Ising model on the stuffed honeycomb lattice: how to share the energy among clusters

The infinite stuffed honeycomb lattice consists of the integer points (x, y), of type A where x − y is divisible by 3 and B elsewhere, with metric R² = x² + xy + y². Each site has a spin σ = ±1, and H = Σ J σᵢσⱼ, counting each pair once, with couplings labelled by symmetry class.

class | R² | example | pairs per site
1 | 1 | (0,0) to (1,0), A–B | 2
1′ | 1 | (1,0) to (0,1), B–B | 1
2′ | 3 | (0,0) to (1,1), A–A | 1

Bound the ground-state energy per site, E₀, for (J₁, J₁′, J₂′) = (1, 1, 1), (−5, 5, 1) and (−20, 19, 10).

With spatial averages C = ⟨σᵢσⱼ⟩, the energy per site is E = 2J₁C₁ + J₁′C₁′ + J₂′C₂′. If a cluster's energy ε averages to E over its symmetry images, then E₀ ≥ min ε. Equal shares divide each coefficient by the number of such terms in the cluster. Optimized shares, from a linear program, move weight between terms that are congruent under the lattice's symmetries. Consistent marginals also allow differences of congruent products that are not in H, which average to zero too. Every bound is checked exactly on all states. The clusters need not be nested, and a site's letter also stands for its value.

sites | cluster | terms in C₁, C₁′, C₂′ | states up to symmetry
4 | a (0,0), b (1,0), c (0,1), d (1,1) | 4, 1, 1 | 9
7 | a (1,−1), b (2,−1), c (0,0), d (1,0), e (2,0), f (0,1), g (1,1) | 9, 3, 3 | 40
8 | a (1,−1), b (0,0), c (1,0), d (2,0), e (−1,1), f (0,1), g (1,1), k (0,2) | 8, 5, 1 | 84
10 | a (1,−2), b (1,−1), c (2,−1), d (0,0), e (1,0), f (2,0), g (3,0), k (0,1), l (1,1), m (−1,2) | 12, 3, 9 | 240
13 | a (2,−1), b (0,0), c (1,0), d (2,0), e (3,0), f (0,1), g (1,1), k (2,1), l (−1,2), m (0,2), o (1,2), p (2,2), r (0,3) | 18, 6, 12 | 828

The 7-site cluster can be checked by hand. The table below lists its states up to symmetry and a flip of all spins, with their sums of the terms in C₁, C₁′, C₂′, and their energies.
For (1, 1, 1), equal shares for (C₁, C₁′, C₂′) are (2/9, 1/3, 1/3), which gives ε₁ ≥ −14/9. Adding −(1/18)(ab + ac + be + cf + eg + fg) + (1/9)(bd + cd + dg), which averages to 0, gives ε₁′ ≥ −4/3.
For (−5, 5, 1), equal shares are (−10/9, 5/3, 1/3), which gives ε₂ ≥ −22/3. Adding (5/18)(ab + ac + be + cf + eg + fg) − (5/9)(bd + cd + dg), which averages to 0, gives ε₂′ ≥ −16/3.
For (−20, 19, 10), equal shares are (−40/9, 19/3, 10/3), which gives ε₃ ≥ −241/9. Adding (17/18)(ab + ac + be + cf + eg + fg) − (17/9)(bd + cd + dg), which averages to 0, gives ε₃′ ≥ −23.

abcdefg | sums of its terms | 9ε₁ | 3ε₁′ | 9ε₂ | 3ε₂′ | 9ε₃ | 3ε₃′
+++++++ | 9, 3, 3 | 36 | 12 | −36 | −12 | −99 | −33
++++++− | 3, 3, −1 | 12 | 4 | 12 | 4 | 21 | 7
+++++−+ | 5, 1, 3 | 22 | 8 | −26 | −12 | −53 | −29
+++++−− | 3, 1, −1 | 6 | 2 | −18 | −6 | −93 | −31
++++−−+ | 1, −1, 3 | 8 | 4 | −16 | −12 | −7 | −25
++++−−− | 3, −1, −1 | 0 | 0 | −48 | −16 | −207 | −69
+++−+++ | 3, −3, 3 | 6 | 0 | −66 | −12 | −201 | −33
+++−++− | 1, −3, −1 | −10 | −4 | −58 | −16 | −241 | −69
+++−+−+ | −1, −1, 3 | 4 | 0 | 4 | 8 | 73 | 47
+++−+−− | 1, −1, −1 | −4 | −2 | −28 | −6 | −127 | −31
+++−−−+ | −5, 1, 3 | 2 | 0 | 74 | 28 | 347 | 127
+++−−−− | 1, 1, −1 | 2 | 0 | 2 | 4 | −13 | 7
++−+++− | −3, 3, −1 | 0 | 0 | 72 | 24 | 261 | 87
++−+−++ | −1, 1, −1 | −2 | 0 | 22 | 4 | 67 | 11
++−+−+− | −3, 1, −1 | −6 | −2 | 42 | 14 | 147 | 49
++−+−−+ | −1, −1, −1 | −8 | −2 | −8 | −6 | −47 | −27
++−−++− | −1, −3, −1 | −14 | −4 | −38 | −16 | −161 | −65
++−−−++ | −3, −1, −1 | −12 | −4 | 12 | 4 | 33 | 11
+−−+++− | −9, 3, 3 | 0 | 0 | 144 | 48 | 621 | 207
+−−−++− | −3, −3, 3 | −6 | 0 | −6 | −12 | 39 | −21

For (1, 1, 1), take σ = −1 only where x + y ≡ 0 mod 2 (6-site cell). Its moments (C₁, C₁′, C₂′) are (−1/3, −1/3, −1/3), so E₀ ≤ −4/3. The table gives a lowest state of each cluster under equal shares, and its lower bounds. Gaps, in brackets, are relative to the ordering energy (a uniformly random configuration’s energy minus this one’s), 4/3. Consistent marginals gain nothing over optimized shares on these clusters. An entry “same” repeats the bound to its left.

sites | lowest state | equal | optimized
4 | ++−− | −2 (50%) | same
7 | ++−−++− | −14/9 (17%) | −4/3
8 | +−+−+−+− | −11/5 (65%) | −2 (50%)
10 | ++−−−+−++− | −5/3 (25%) | −4/3
13 | +−+−−−++++−+− | −3/2 (13%) | −4/3

So E₀ = −4/3. On 7 sites equal shares pick ++−−++−, which, averaged over the cluster's symmetries, gives ⟨bd⟩ = 1/3 but ⟨ab⟩ = −1/3, although these are congruent.

For (−5, 5, 1), take σ = −1 only where x − y ≡ 0, 1, 4 mod 6 (6-site cell). Its moments are (0, −1, −1/3), so E₀ ≤ −16/3. Gaps, in brackets, are relative to the ordering energy, 16/3. Consistent marginals gain nothing over optimized shares on these clusters.

sites | lowest state | equal | optimized
4 | ++−− | −6 (13%) | same
7 | +++−+++ | −22/3 (38%) | −16/3
8 | +++−+−−− | −7 (31%) | −6 (13%)
10 | ++++−+++++ | −9 (69%) | −16/3
13 | +−+−−−++++−+− | −11/2 (3.1%) | −16/3

So E₀ = −16/3.

For (−20, 19, 10), take σ = −1 only where x − y ≡ 0, 1, 5 mod 6 (6-site cell). Its moments are (1/3, −1/3, −1/3), so E₀ ≤ −23. Gaps, in brackets, are relative to the ordering energy, 23. Consistent marginals gain nothing over optimized shares on these clusters.

sites | lowest state | equal | optimized
4 | ++−− | −29 (26%) | same
7 | +++−++− | −241/9 (16%) | −23
8 | +++−+−−− | −169/5 (47%) | −29 (26%)
10 | ++++−+++−+ | −281/9 (36%) | −23
13 | +−+−−−++++−+− | −24 (4.3%) | −23

So E₀ = −23.

The linear programs for the two largest clusters took 0.07 s on 10 sites and 0.2 s on 13 sites.